Boundary terms in a cluster bound for the Kondo lattice model on the two-leg ladder at n = 1

Spin-½ electrons move on an infinite one-dimensional lattice with sites A and B in each cell. Each site i also has a localized spin ½, labelled i′. Each cell's bonds, with the far end's cell offset in brackets, are of two types:
  α (legs): A–A(1), B–B(1), with t = 1
  β (rungs): A–B, with t = 0.5
Each site has three bonds.

  H = −Σ_bonds t T_ij + Σ_sites J_K S_i·S_i′,

with T_ij = Σ_σ (c†_iσ c_jσ + h.c.) and S_i the spin at i. Here J_K = 6. There is n = 1 electron per site, and e is the ground-state energy per site.

Take the cluster A0 A1 B1 A2, with sites numbered 1 to 4 in that order. Sites are named by position, so B1 is site B of cell 1. Which equalities between the means of equivalent operators raise its lower bound on e most, starting from equal weights?

Bounds are rounded outwards (lower ones down, upper ones up), and a tiny safety margin can shift even round values. Gaps and percentages come from the printed numbers.

Averaging a ground state over the lattice's symmetries keeps its energy and gives equivalent terms equal means. All sites are equivalent. So if a cluster operator h has the same total coefficient, for each type of term, as one cell of H, then 2e = ⟨h⟩, which is at least the lowest level λ of h over all sectors of particle number and Sᶻ. Particle–hole symmetry makes a chemical potential unnecessary. A cluster's means refer to the lowest state of h, or to a mixture if there are several. The cluster has the bonds α 12 24, β 23. Equal weights give
  h = −(T_12 + T_24) − 0.5 T_23 + 3(S_1·S_1′ + S_2·S_2′ + S_3·S_3′ + S_4·S_4′),
and e ≥ −4.760195. The largest sector has 346 states. Some of the means that should agree are (uncertified)
  S_1·S_1′ −0.708, S_2·S_2′ −0.659, S_3·S_3′ −0.741.

Upper bounds come from trial states. Uncorrelated sites, filled at random so as to minimize just the on-site terms, have energy −4.5. A Fermi sea among frozen local spins (hardly any net spin) gives e ≤ −2.072048. Matrix-product states of bond dimension 16, 40 and 100 give e ≤ −4.621763, −4.625980 and −4.626065. A gap is the distance from a lower bound to −4.626065, relative to the energy −4.5 + 4.626065 = 0.126065 gained over the uncorrelated sites.

If operators F and G are equivalent in the lattice, a multiple of F − G may be added to h, and the best one forces ⟨F⟩ = ⟨G⟩. Below, operators are averaged over the permutations generated by (1 4). We write q_i = n_i − 1 and S_ij = ½ c†_i σ c_j + h.c. (σ being the Pauli matrices). For the five types of operator whose means disagree most, among simple ones on up to three orbitals, imposing just the most violated relation gives
  q_2² − q_3², with mean 0.095: e ≥ −4.686241;
  S_2·S_2′ − S_3·S_3′, with mean 0.082: e ≥ −4.680175;
  q_3² S_2·S_2′ − q_2² S_3·S_3′, with mean 0.072: e ≥ −4.684687;
  q_1² S_2·S_2′ − q_2² S_1·S_1′, with mean 0.045: e ≥ −4.670800;
  q_3² S_1·S_1′ − q_1² S_3·S_3′, with mean 0.029: e ≥ −4.740044.
Each step below makes such trials and keeps the best, reoptimizing all coefficients. An arrow is a translation, and ~ another symmetry.
step | F | G | their sites | ⟨F⟩, ⟨G⟩ before | both after | lower bound | its rise as a share of the starting gap
1 | q_1² S_2·S_2′ | q_2² S_1·S_1′ | A0 A1 ~ A1 A0 | 0.001, −0.044 | −0.019 | −4.670800 | 67%
2 | S_2·S_2′ | S_3·S_3′ | A1 ~ B1 | −0.708, −0.747 | −0.727 | −4.628658 | 31%
3 | q_1² | q_3² | A0 ~ B1 | 0.029, 0.007 | 0.029 | −4.628601 | 0.04%
4 | S_3′·S_13 | S_1′·S_13 | B1 A0 ~ A0 B1 | 0.176, −0.170 | 0.005 | −4.628484 | 0.1%

Steps 1, 3 and 4 bring in operators that h did not contain. Rounded to three decimals, the final certificate adds to h
  6.045(q_1² S_2·S_2′ − q_2² S_1·S_1′) + 2.948(S_2·S_2′ − S_3·S_3′) + 0.039(q_1² − q_3²) + 0.001(S_3′·S_13 − S_1′·S_13).
With 0, 1, 2, … electrons the lowest levels are about 0.00, −9.239, −9.252, −9.257, −9.257, −9.257, −9.252, −9.239, 0.00. The proved minimum gives e ≥ −9.257068/2 = −4.628534. A separate certificate, not shown, has less rounded coefficients, and its own minimum over all particle numbers gives −4.628484.

Optimizing the weights of H's terms imposes 2 relations and gives −4.627756. Whole families (on any orbitals, primed or not), with X_ij = Σ_σ (c†_iσ c_jσ + h.c.)(n_i,−σ − ½), add to that:
family | more relations | lower bound | share of that gap closed
+ q_k² S_i·S_j | 9 | −4.627183 | 34%
+ S_i·S_j | 3 | −4.627332 | 25%
+ q_i² | 2 | −4.627386 | 22%
+ X_ij | 1 | −4.627724 | 1.9%
+ S_k·S_ij | 1 | −4.627726 | 1.8%
+ the families on up to two orbitals together | 6 | −4.627096 | 39%
+ the families on up to three orbitals together | 16 | −4.626970 | 46%
The single families' largest mismatches at the optimized weights are q_3² S_2·S_2′ −0.004 against q_2² S_3·S_3′ −0.019; S_2′·S_3 0.005 against S_2·S_3′ 0.004; q_2² 0.028 against q_3² 0.009; X_31 0.037 against X_13 −0.031; S_3′·S_13 0.063 against S_1′·S_13 −0.044.
The last row took 0.8 s from a warm start, and the four chosen relations reach 99% of its gain over their starting point.

Result: −4.626970 ≤ e ≤ −4.626065, a gap of 0.72%. The lower bound comes from adding the families on up to three orbitals together, by a separate certificate that is not shown.